Density-matrix conditions for a 3×3 torus in the attractive Hubbard model

The nine sites have one orbital each, and the 18 bonds are 1–2–3, 4–5–6, 7–8–9, 1–3, 1–4, 1–7, 2–5, 2–8, 3–6, 3–9, 4–6, 4–7, 5–8, 6–9 and 7–9. The Hamiltonian is H = −t Σ hᵢⱼ + U Σ nᵢ↑nᵢ↓, where hᵢⱼ = Σσ (c†ᵢσ cⱼσ + h.c.) hops along a bond. Here t = 1 and U = −4, so energies are in units of t.

We bound E₀, the lowest energy of this finite lattice model with six electrons and any spin, by minimizing ⟨H⟩ under conditions that every two-electron density matrix obeys. The dual solutions are verified in interval arithmetic.

Bounds are rounded outwards (lower ones down, upper ones up, after a tiny safety margin that can shift even round values). Gaps, gains and their percentages come from the printed numbers, and those marked ≤ are rounded up.

The one-electron levels are −4, −1 (four times) and 2 (four times), so six free electrons leave an open shell, with four in the four orbitals at −1. The best determinant found gives E₀ ≤ −18.069 and a Lanczos vector of spin 0 over 7056 determinants gives E₀ ≤ −19.185, a correlation energy of 1.116.

Averaged over spin rotations and the 72 permutations of the sites that preserve H, the one- and two-electron density matrices have 48 distinct entries, which fix ⟨H⟩ and are tied by ⟨Σnᵢ⟩ = 6 and ⟨c†c(Σnᵢ − 6)⟩ = 0. Condition D asks for ⟨A†A⟩ ≥ 0 for every combination A of products cc, which gives blocks of 45 singlet and 36 triplet pairs. Alone, it lets all 15 electron pairs take the ground state of two electrons with the one-body terms divided by 5. That energy is at least −4.1784 for a singlet and −1.0001 for a triplet, so E₀ ≥ 15×(−4.1784) = −62.6760.

Q does the same for c†c†, and G for c†c less a constant, with 81 charge and 81 spin operators. T1 and T2 ask for ⟨A†A + AA†⟩ ≥ 0 with A made of ccc or of c†cc, in which three-electron terms cancel; T2 has 729 spin-½ and 324 spin-3/2 operators. Symmetry splits the blocks further.

conditions | largest block | seconds | E₀ ≥ | gap/correlation energy
DQ | 17 | 0.08 | −62.290 | 3862%
DG | 25 | 0.2 | −19.475 | 26%
DQG | 25 | 0.2 | −19.473 | 26%
DQG + T1 | 64 | 0.6 | −19.470 | 26%
DQG + T2 terms within a bond | 40 | 0.3 | −19.473 | 26%
DQG + T2 terms on any two sites | 67 | 0.5 | −19.457 | 24%
DQG + T1 + T2 | 196 | 4.7 | −19.312 | 11%

The optima found violate the missing conditions by these lowest eigenvalues, for A with a unit vector of coefficients over distinct products of spin orbitals.

optimum | Q (singlet, triplet) | G (charge, spin) | T1 (spin ½, 3/2) | T2 (spin ½, 3/2)
D | −0.31, −0.12 | −2.0, −3.0 | −0.63, −0.47 | −3.0, −3.0
DQ | imposed | −1.8, −2.1 | −0.38, −0.31 | −2.1, −2.1
DG | −0.0086, ≥ 0 | imposed | −0.0084, ≥ 0 | −0.049, −0.027
DQG | imposed | imposed | −0.0038, ≥ 0 | −0.049, −0.027
DQG + T1 | imposed | imposed | imposed | −0.048, −0.028

A most violated T2 operator at the DQG optimum has 1%, 29% and 70% of its weight on one, two and three sites. Of the 0.161 that T1 and T2 gain together, T1 alone brings 2% and T2 within bonds 0%. Taking one block out of DQG lowers its unrounded bound by 42.077 for G's spin block, 0.078 for G's charge block, 0.032 for D's singlets, 0.003 for D's triplets and 0.001 for Q's singlets, and by under 0.001 for Q's triplets. Some of the uncertified optimal moments compare with the symmetry-averaged trial state's as follows.

moment | DQ | DQG | all five | trial state
⟨n₁↑n₁↓⟩ | 1.626 | 0.245 | 0.240 | 0.236
⟨h₁₂⟩ | 0.208 | 0.591 | 0.593 | 0.595
⟨S₁·S₂⟩ | −0.015 | −0.028 | −0.030 | −0.031
natural occupation 2 | 0.784 | 0.947 | 0.946 | 0.947
natural occupation 3 | 0.784 | 0.947 | 0.946 | 0.947
natural occupation 4 | 0.784 | 0.947 | 0.946 | 0.947
natural occupation 5 | 0.784 | 0.947 | 0.946 | 0.947

As the electron number N varies, the first three rungs give these lower bounds.

N | best determinant | trial spin | E₀ ≤ | DQ | DG | DQG | last gap/correlation energy
2 | −8.44444 | 0 | −8.74456 | −8.74457 | −8.74457 | −8.74457 | ≤0.01%
3 | −9.979 | 1/2 | −10.428 | −15.722 | −11.095 | −11.095 | 149%
4 | −12.935 | 0 | −14.083 | −26.980 | −14.171 | −14.171 | 7.7%
5 | −14.779 | 1/2 | −15.619 | −42.603 | −16.841 | −16.841 | 145%
6 | −18.069 | 0 | −19.185 | −62.290 | −19.475 | −19.473 | 26%
7 | −19.573 | 1/2 | −20.673 | −85.948 | −22.075 | −22.059 | 126%
8 | −22.447 | 0 | −24.054 | −113.442 | −24.633 | −24.600 | 34%